Bounds on the spin states of a dimer of σ-, π- and δ-bonded ions with six electrons

The cluster has eight orbitals and six electrons, with model parameters in eV:
- ion A: orbitals σ, π, π′ and δ at ε = 0, with σ raised by 0.3; U = 2, J = 0.3
- ion B: orbitals σ, π, π′ and δ at ε = −0.5, with σ raised by 0.3; U = 2, J = 0.3
Each atom has Σ εᵢnᵢ + U Σ nᵢ↑nᵢ↓, plus Kanamori's (U − 5J/2)nᵢnⱼ − 2J Sᵢ·Sⱼ + J(c†ᵢ↑c†ᵢ↓cⱼ↓cⱼ↑ + h.c.) for each pair of its orbitals. The hopping −t Σσ (c†ᵢσ cⱼσ + h.c.) has t = 2.8 for A(σ)–B(σ); t = 1.4 for A(π)–B(π) and A(π′)–B(π′); t = 0.35 for A(δ)–B(δ).

E(S) is this finite model's lowest energy with total spin S, measured from 5.1 eV, the rounded minimum without hopping. Which spin is lowest, and how much of the Hilbert space does a proof need?

Bounds are rounded outwards (lower ones down, upper ones up, after a tiny safety margin that can shift even round values). Unless stated otherwise, differences and percentages come from the printed numbers.

Write n(s) for an atom with n electrons and spin s. The atomic multiplets used below are
- A: 2(1) at 1.1 and 1.4; 3(3/2) at 3.3 and 3.6; 3(1/2) at 4.5 and 5.4; 4(2) at 6.9; 4(1) at 8.1, 8.7 and 8.824
- B: 2(1) at 0.1 and 0.4; 3(3/2) at 1.8 and 2.1; 3(1/2) at 3 and 3.9; 4(2) at 4.9; 4(1) at 6.1, 6.7 and 6.824

Sort the states of spin S into classes by the multiplet on each atom. If a state's parts have lengths xₖ, then ⟨H⟩ ≥ Σ fₖxₖ² − 2Σ τₖₗxₖxₗ, where fₖ is class k's atomic energy and τₖₗ, for l < k, is the norm of the hopping between two classes. So this comparison matrix's lowest eigenvalue bounds E(S) from below. H also conserves the parity of the electron count in each of {A(σ), B(σ)}, {A(π), B(π)}, {A(π′), B(π′)} and {A(δ), B(δ)}, so each parity sector can have its own matrix, and E(S) is at least the least of their bounds. Numerically a lowest state lies in (even, even, even, even) for S = 0 and (odd, odd, even, even) for S = 3. There the matrix has 63 classes for S = 0 and four classes for S = 3, of which the table lists the main ones.

class | A B | f | τ to earlier rows, S = 0 | τ to earlier rows, S = 3 | x² at the bound, S = 0 | true weight
1 | 3(3/2) 3(3/2) | 3.3 + 2.1 − 5.1 = 0.3 | no such state | – | – | –
2 | 3(3/2) 3(3/2) | 3.6 + 1.8 − 5.1 = 0.3 | no such state | – | – | –
3 | 3(3/2) 3(3/2) | 0.6 | – | no such state | 0.045 | 0.151
4 | 2(1) 4(2) | 0.9 | no such state | 1.40 to 1, 2.80 to 2 | – | –
5 | 4(2) 2(1) | 1.9 | no such state | 2.80 to 1, 1.40 to 2 | – | –
6 | 2(1) 4(1) | 2.4 | 1.64 to 3 | no such state | 0.028 | 0.071
7 | 3(1/2) 3(1/2) | 2.4 | 1.73 to 6 | no such state | 0.169 | 0.157
8 | 2(1) 4(1) | 2.824 | 2.99 to 3, 2.17 to 7 | no such state | 0.040 | 0.063
9 | 2(1) 4(1) | 3 | 1.77 to 3, 2.08 to 7 | no such state | 0.047 | 0.050
10 | 3(1/2) 3(1/2) | 4.5 + 3.9 − 5.1 = 3.3 | 1.39 to 8, 1.81 to 9 | no such state | 0.058 | 0.009
11 | 3(1/2) 3(1/2) | 5.4 + 3 − 5.1 = 3.3 | 1.21 to 6, 0.338 to 8, 2.39 to 9 | no such state | 0.061 | 0.010
12 | 4(1) 2(1) | 3.4 | 1.64 to 3, 1.73 to 7, 1.21 to 10 | no such state | 0.022 | 0.047
13 | 4(1) 2(1) | 3.824 | 2.99 to 3, 2.17 to 7, 0.338 to 10, 1.39 to 11 | no such state | 0.033 | 0.050
14 | 4(1) 2(1) | 4 | 1.77 to 3, 2.08 to 7, 2.39 to 10, 1.81 to 11 | no such state | 0.038 | 0.035
the rest | … | … | … | … | 0.459 | 0.357

With their entries unrounded, the whole matrices' lowest eigenvalues are at least −12.292 and −3.412. Next, keep all states below a cut in f. Alone they give an upper bound. Keeping their coupling to the rest, whose own block is replaced by floors from its comparison matrix, gives a lower bound. For S = 0 the cuts keep 16, 353, 976, 1156 and 1170 of 1176 states. The last row is a verified diagonalization, and the others took 23 s in all.

method | E(0) | E(1) | E(2) | E(3)
classes by charge alone | ≥ −9.241 | ≥ −9.000 | ≥ −7.440 | ≥ −3.803
classes by multiplet | ≥ −16.944 | ≥ −18.354 | ≥ −10.703 | ≥ −3.412
classes by multiplet and parity | ≥ −12.292 | ≥ −12.243 | ≥ −7.605 | ≥ −3.412
cut at 1 eV | [−12.292, 0.001] | [−12.243, −0.712] | [−7.605, −1.633] | [−3.412, −2.544]
cut at 3 eV | [−12.049, −3.246] | [−10.240, −3.538] | [−5.979, −4.185] | [−3.412, −3.411]
cut at 6 eV | [−7.759, −6.302] | [−6.950, −6.217] | [−5.959, −5.748] | [−3.412, −3.411]
cut at 10 eV | [−7.485, −7.419] | [−6.838, −6.781] | [−5.959, −5.958] | [−3.412, −3.411]
cut at 16 eV | [−7.485, −7.465] | [−6.838, −6.837] | [−5.959, −5.958] | [−3.412, −3.411]
all states | [−7.4848, −7.4847] | [−6.8374, −6.8373] | [−5.9585, −5.9584] | [−3.4114, −3.4113]

For S = 0 the multiplet bound in the sector shown misses the last row's upper end by 4.8073 eV, or 64% of |E(0)|, which measures the gain from hopping. Making the true state's couplings between classes all negative accounts for 21% of the unrounded slack; that part is interference around loops of classes. Finer classes needn't help: for S = 0, 1 and 2, splitting the charge classes by multiplet lowers the bound. The ground state is a singlet, and the triplet is 647.3 to 647.5 meV higher. Given its upper bound, the rows down to the cut at 6 eV already exclude the other spins shown. Successive intervals from S = 0 are in the ratio 1 : 1.36 : 3.93, where a Heisenberg coupling gives 1 : 2 : 3 and pure double exchange gives equal ones.

With every hopping scaled, the bound by multiplet and parity and a numerical eigenvector give these brackets.

factor | E(0) | E(1) | E(2) | E(3) | width/|E(0)|
0.25 | [−0.898, −0.284] | [−1.099, −0.307] | [−0.804, −0.367] | [−0.37932, −0.37931] | 216%
0.5 | [−4.474, −2.334] | [−4.647, −2.140] | [−2.965, −1.959] | [−1.35927, −1.35926] | 92%
1.5 | [−20.253, −12.890] | [−19.942, −11.741] | [−12.513, −10.073] | [−5.49261, −5.49260] | 57%
2 | [−28.254, −18.377] | [−27.672, −16.713] | [−17.460, −14.226] | [−7.58263, −7.58262] | 54%